Temple's bound with a proved gap for an 11-site piece of the triangular lattice in the Hubbard model

The sites, with one orbital each, lie on a triangular grid:

 1   2   3
   4   5   6   7
     8   9  10
          11

The 20 nearest-neighbour bonds are 1–2–3, 4–5–6–7, 8–9–10–11, 1–4, 2–4, 2–5, 3–5, 3–6, 4–8, 5–8, 5–9, 6–9, 6–10, 7–10 and 9–11. The Hamiltonian is H = −t Σ hᵢⱼ + U Σ nᵢ↑nᵢ↓, where hᵢⱼ = Σσ (c†ᵢσ cⱼσ + h.c.) hops along a bond. Here t = 1 and U = 4, so energies are in units of t.

With five electrons and total spin 1/2, this finite lattice model has 5,445 multiplets, with energies E₀ ≤ E₁ ≤ …. We bound E₀ from both sides, using only products of the Hamiltonian with vectors.

Bounds are rounded outwards: lower ones (including Temple's ρ) down, and upper ones (the mean energies) up. Differences and percentages come from the printed numbers.

Temple's inequality says that a state with mean energy m and variance σ² gives E₀ ≥ m − σ²/(ρ − m), provided that m < ρ ≤ E₁. It follows from ⟨(H − E₀)(H − ρ)⟩ ≥ 0. A Ritz value for E₁ is an upper bound, so it can't serve as ρ. But the repulsion is positive, so no level Eⱼ falls as U grows, and at U = 0 all are known. The one-electron levels are −4.0703, −2.5420, −1.1935, −0.8474, −0.2950, 0.7472, 1.2685, 1.2950, 1.4440, 2 and 2.1935. Listing their occupations from the lowest up, the free doublets begin:

level | occupations | energy
E₀ | 221 | −14.4181
E₁ | 2201 | −14.0720
E₂ | 22001 | −13.5196
E₃ | 212 | −13.0696
E₄–E₅ | 2111 | −12.7235
E₆ | 220001 | −12.4774

The free E₁ gives ρ = −14.073, but at U = 4 the best trial state has m = −12.820222, which is above it. So start from E₆ ≥ −12.478 and raise U in steps, with the start and the steps planned from the numerical low spectrum up to the final U. Eⱼ ≥ x means that at most j levels lie below x, so finding i of them in a window under x leaves at most j − i below the window, there and at all larger U. Residuals verify each value to 10⁻⁴ (0.1 s in all, without the planning).

U | known | eigenvalues found below that | conclusion
0.4 | E₆ ≥ −12.478 | −12.4867, −12.5173 | E₄ ≥ −12.518
1 | E₄ ≥ −12.518 | −12.53491 | E₃ ≥ −12.536
2.2 | E₃ ≥ −12.536 | −12.5538 | E₂ ≥ −12.554
3.6 | E₂ ≥ −12.554 | −12.5694 | E₁ ≥ −12.570

So ρ = −12.570 is valid at U = 4, whereas such a chain from E₃ or E₄ is estimated to end near −13.11 or −12.79. The trial states are Lanczos vectors grown from the free ground doublet, which has Σ⟨nᵢ↑nᵢ↓⟩ = 0.0141 + 2×0.0714 + 2×0.0309 + 0.0662 + 2×0.0816 + 2×0.0215 + 0.0746 = 0.5657, and so m ≈ −14.4181 + 4×0.5657. The tridiagonal matrix begins with −12.16, −2.48, 1.75, 0.72, −0.15 on its diagonal and 2.46, 3.48, 6.88, 5.47 beside it. Lehmann's bound is Temple's for the vector of the same Krylov space that makes it highest. Widths are shares of the 0.665 that m gains in all.

Lanczos steps | m ≥ E₀ | σ² | ρ − m | Temple | width | Lehmann | width
0 | −12.155 | 6.07 | −0.415 | no bound | – | no bound | –
1 | −12.747 | 0.658 | 0.177 | −16.5 | 564% | −16.3 | 534%
2 | −12.796 | 0.170 | 0.226 | −13.55 | 113% | −13.39 | 89%
3 | −12.8129 | 0.0501 | 0.2429 | −13.02 | 31% | −12.97 | 24%
4 | −12.818 | 0.0173 | 0.248 | −12.888 | 11% | −12.865 | 7.1%
6 | −12.81994 | 0.00149 | 0.24994 | −12.8260 | 0.91% | −12.8240 | 0.61%
8 | −12.82015 | 0.000304 | 0.25015 | −12.8214 | 0.19% | −12.82082 | 0.10%
10 | −12.82021 | 0.000084 | 0.25021 | −12.82055 | 0.051% | −12.82038 | 0.026%
12 | −12.820222 | 0.000016 | 0.250222 | −12.820286 | 0.0096% | −12.820256 | 0.0051%

Taking E₀ ≈ −12.820222, after three steps the upper bound is off by 0.0073 and Temple's by 0.20. The inequality allows the admixed states to sit at ρ, 0.250 above E₀, while their typical excitation energy σ²/(m − E₀) is 0.0501/0.0073 ≈ 6.9. The numerical E₁ ≈ −12.459 in place of ρ would narrow Temple's last bracket by a factor of 1.44. Temple's last bound is −12.820286, and Lehmann's best gives −12.820256 ≤ E₀ ≤ −12.820222. This doublet is nondegenerate, with the next at least 0.250222 higher.